Periodic minorants for the fluxonium potential 0.25φ² − 4 cos φ − 0.4 cos 2φ

A Josephson junction shunted by an inductor, at zero flux, has H = 4n² + V in units of its charging energy, with V = 0.25φ² − 4 cos φ − 0.4 cos 2φ. Here n = −i d/dφ, and φ runs over the whole line. Bound the two lowest levels, E₀ and E₁.

Bounds, including those on π² and E₁ − E₀, are rounded outwards (lower ones down, upper ones up). Gaps come from the printed numbers.

Replacing the cosines by −4.4 leaves an oscillator of frequency 2, so E₀ ≥ −3.40 and E₁ ≥ −1.40. To do better, take a whole number M, put z = cos(φ/M), and keep the first J of the positive terms in φ² = M²[2(1 − z) + (1/3)(1 − z)² + (4/45)(1 − z)³ + …], for |φ| ≤ πM. Neumann cuts at ±πM only lower the levels, so in each parity the lesser of the inner level and the least V outside is a lower bound. With M = 3, V > 17.65 outside, as π² > 9.8, and J = 1 gives V ≥ −12.8z⁶ + 19.2z⁴ − 16z³ − 7.2z² + 7.5z + 4.9 inside. The inner problem's lowest even and odd states ψ have the sign of a factor G, so μₜ = ∫zᵗGψ dφ are moments of a positive measure (Handy and Bessis). Write (H − E)Gh(z) = GR, with primes for d/dz. Then ∫GRψ dφ = 0 is their recursion.
For E₀, with G = 1 and μ₀ = 1:
  R = ((4/9)z² − 4/9)h″ + (4/9)zh′ + (−12.8z⁶ + 19.2z⁴ − 16z³ − 7.2z² + 7.5z + 4.9 − E)h
  −12.8μₜ₊₆ + 19.2μₜ₊₄ − 16μₜ₊₃ − 7.2μₜ₊₂ + 7.5μₜ₊₁ + [(1/90)(40t² + 441) − E]μₜ − (4/9)t(t − 1)μₜ₋₂ = 0
  μ₆ = (49 − 10E + 75μ₁ − 72μ₂ − 160μ₃ + 192μ₄)/128
  μ₇ = (481μ₁ − 90Eμ₁ + 675μ₂ − 648μ₃ − 1440μ₄ + 1728μ₅)/1152
  μ₈ = (1163 − 270E + 2025μ₁ − 742μ₂ − 180Eμ₂ − 2970μ₃ + 3888μ₄ − 2880μ₅)/2304
At E = −1.4,
  h = z⁸ − z⁷ − z⁶ + 1.6z⁵ − 0.1z⁴ − 0.5z³ + 0.334z² − 0.15z + 0.05566
  h′ = 8z⁷ − 7z⁶ − 6z⁵ + 8z⁴ − 0.4z³ − 1.5z² + 0.668z − 0.15
  h″ = 56z⁶ − 42z⁵ − 30z⁴ + 32z³ − 1.2z² − 3z + 0.668
  R = −12.8z¹⁴ + 12.8z¹³ + 32z¹² − 55.68z¹¹ − 9.12z¹⁰ + 67.82z⁹ + (14902/5625)z⁸ − (2393/45)z⁷ − (5841151/281250)z⁶ + (185177/4500)z⁵ + (2617339/281250)z⁴ − (3752501/225000)z³ + (959377/562500)z² + (44347/60000)z + 241961/4500000
R is positive for −1 < z < 1. As h > 0 too, the local energy E + R/h exceeds E, and E₀ > −1.4 (Barta).
For E₁, with G = sin(φ/6) and μ₀ = 1:
  R = ((4/9)z² − 4/9)h″ + ((8/9)z + 4/9)h′ + (−12.8z⁶ + 19.2z⁴ − 16z³ − 7.2z² + 7.5z + 451/90 − E)h
  −12.8μₜ₊₆ + 19.2μₜ₊₄ − 16μₜ₊₃ − 7.2μₜ₊₂ + 7.5μₜ₊₁ + [(1/90)(40t² + 40t + 451) − E]μₜ + (4/9)tμₜ₋₁ − (4/9)t(t − 1)μₜ₋₂ = 0
  μ₆ = (451 − 90E + 675μ₁ − 648μ₂ − 1440μ₃ + 1728μ₄)/1152
  μ₇ = (40 + 531μ₁ − 90Eμ₁ + 675μ₂ − 648μ₃ − 1440μ₄ + 1728μ₅)/1152
  μ₈ = (1193 − 270E + 2185μ₁ − 562μ₂ − 180Eμ₂ − 2970μ₃ + 3888μ₄ − 2880μ₅)/2304
At E = 2.3,
  h = z⁶ − z⁴ + 0.5z³ + 0.5z² − 0.5z + 0.3
  h′ = 6z⁵ − 4z³ + 1.5z² + z − 0.5
  h″ = 30z⁴ − 12z² + 3z + 1
  R = −12.8z¹² + 32z¹⁰ − 22.4z⁹ − 32.8z⁸ + 39.5z⁷ + (5926/225)z⁶ − (781/30)z⁵ − (3307/300)z⁴ + (863/180)z³ + (2501/900)z² − (79/180)z + 11/75
R is positive for −1 < z < 1. Also h > 0, so E₁ > 2.3.

The table has the best bounds found for other M and J too, each with an exactly checked h. Diagonalization guides the choice of M, E and the highest moment, and the times leave out the lower orders run first. The gap is from E₀'s lower bound to its best upper bound, which is given below, relative to E₁ − E₀ ≈ 5.15.

M | J | highest moment in either parity | E₀ ≥ | E₁ ≥ | gap | seconds
3 | 1 | 24 | −1.3366 | 3.737 | 9.0×10⁻⁴ | 0.6
3 | 2 | 32 | −1.33228 | 3.804 | 6.1×10⁻⁵ | 0.9
4 | 1 | 32 | −1.3346 | 3.779 | 5.1×10⁻⁴ | 1
4 | 3 | 40 | −1.3319721 | 3.81476 | 1.5×10⁻⁶ | 3
5 | 4 | 48 | −1.33196520 | 3.815340 | 1.9×10⁻⁷ | 4
6 | 8 | 56 | −1.33196452 | 3.815370970 | 5.4×10⁻⁸ | 8

For M = 4 and J = 3 the potential is (−2304z⁸ + 4608z⁶ − 4320z⁴ − 16z³ + 2124z² − 528z + 238)/45. Moments up to z⁸, z¹², z¹⁶, z²⁰, z²⁴, z³² and z⁴⁰ give E₀ ≥ −4.5, −2.13, −1.46, −1.344, −1.33277, −1.3319742 and −1.3319721.

From above, a Gaussian of variance v, and φ times it, have the energies
  1/v + 0.25v − 4 exp(−0.5v) − 0.4 exp(−2v)
  3/v + 0.75v − 4(1 − v) exp(−0.5v) − 0.4(1 − 4v) exp(−2v)

oscillator states of each parity | v | E₀ ≤ | E₁ ≤
1 | 0.6 | −1.267 | 4.44
4 | 0.6 | −1.33130 | 3.854
12 | 1 | −1.33196423 | 3.815371047
45 | 0.8 | −1.33196424 | 3.815371025

So the best bounds put the transition energy E₁ − E₀ in [5.147335210, 5.147335545].